A ring of 13 squares around 1/6 of a flux quantum

A B C D
E ○ F G
H I J ·
K L M ·

A flux f = 1/6 threads the hole ○, and the lettered unit squares are field-free, with Neumann walls. Bound the lowest eigenvalue λ₁ of the continuum magnetic Laplacian.

Bounds, including those on the difference between two levels, are rounded outwards (lower ones down, upper ones up). Gaps and that difference come from the printed bounds.

For an upper bound, let ψ have constant modulus, and let its phase change only across the strips from the hole to the outside: B and E of length 1; FG and IL of length 2. They add like resistors, to Σ1/length = 3, so λ₁ ≤ (π/3)²/(13×3) ≤ 0.0282.

From below, split ψ into its means on the squares and a remainder, which costs at least π². That gives 1/λ₁ ≤ 1/a + 1/π², where a is the lowest level of the squares' graph Laplacian, with the phase π/3 on HI and KL. Less 0.0117, that matrix has these Gaussian pivots:

square | neighbours | diagonal | pivot
A | B E | 1.9883 | 1.988
B | A C | 1.9883 | 1.485
C | B D F | 2.9883 | 2.315
D | C G | 1.9883 | 1.556
E | A H | 1.9883 | 1.252
F | C G J | 2.9883 | 2.409
G | D F | 1.9883 | 0.646
H | E I K | 2.9883 | 2.143
I | H J L | 2.9883 | 2.522
J | F I M | 2.9883 | 1.676
K | H L | 1.9883 | 1.397
L | I K M | 2.9883 | 1.378
M | J L | 1.9883 | 0.0012

All 13 are positive, so a > 0.0117 and λ₁ ≥ 0.0116. On Crouzeix–Raviart triangles of diameter h:

h | edges | Liu's bound | linear Ritz | gap/Ritz | time
1 | 88 | 0.0131 | 0.0172 | 24% | 8 ms
1/2 | 332 | 0.0141 | 0.0158 | 11% | 20 ms
1/4 | 1288 | 0.01457 | 0.01523 | 4.3% | 30 ms
1/8 | 5072 | 0.01476 | 0.01503 | 1.8% | 0.1 s

Given Liu's bound on a higher level, Lehmann–Goerisch with quartic elements encloses two.

f | graph bound | given | λ₁ | λ₂ | strips' bound
1/10 | 0.00426 | λ₃ ≥ 0.63 | 0.005401 to 0.005402 | 0.3719 to 0.3721 | π²/975 ≤ 0.0102
1/6 | 0.0116 | λ₃ ≥ 0.66 | 0.01489 to 0.01490 | 0.3390 to 0.3392 | π²/351 ≤ 0.0282
1/5 | 0.0168 | λ₃ ≥ 0.677 | 0.02133 to 0.02134 | 0.3203 to 0.3205 | 4π²/975 ≤ 0.0405
3/10 | 0.0369 | λ₃ ≥ 0.724 | 0.04673 to 0.04675 | 0.2621 to 0.2622 | 3π²/325 ≤ 0.0912
2/5 | 0.0622 | λ₃ ≥ 0.759 | 0.07817 to 0.07818 | 0.2089 to 0.2090 | 16π²/975 ≤ 0.162
9/20 | 0.0738 | λ₃ ≥ 0.768 | 0.09221 to 0.09223 | 0.1893 to 0.1894 | 27π²/1300 ≤ 0.205
1/2 | 0.0791 | λ₃ ≥ 0.772 | 0.09848 to 0.09849 | 0.1811 to 0.1812 | π²/39 ≤ 0.254

At f = 1/2 they avoid crossing by 0.0826 to 0.0828, and the lower quartic state has these probabilities, in percent and uncertified:

 0.1  1.4  5.8  8.4
 2.3    ○  8.6  9.4
 7.6 10.0 11.2    ·
10.7 11.8 12.7    ·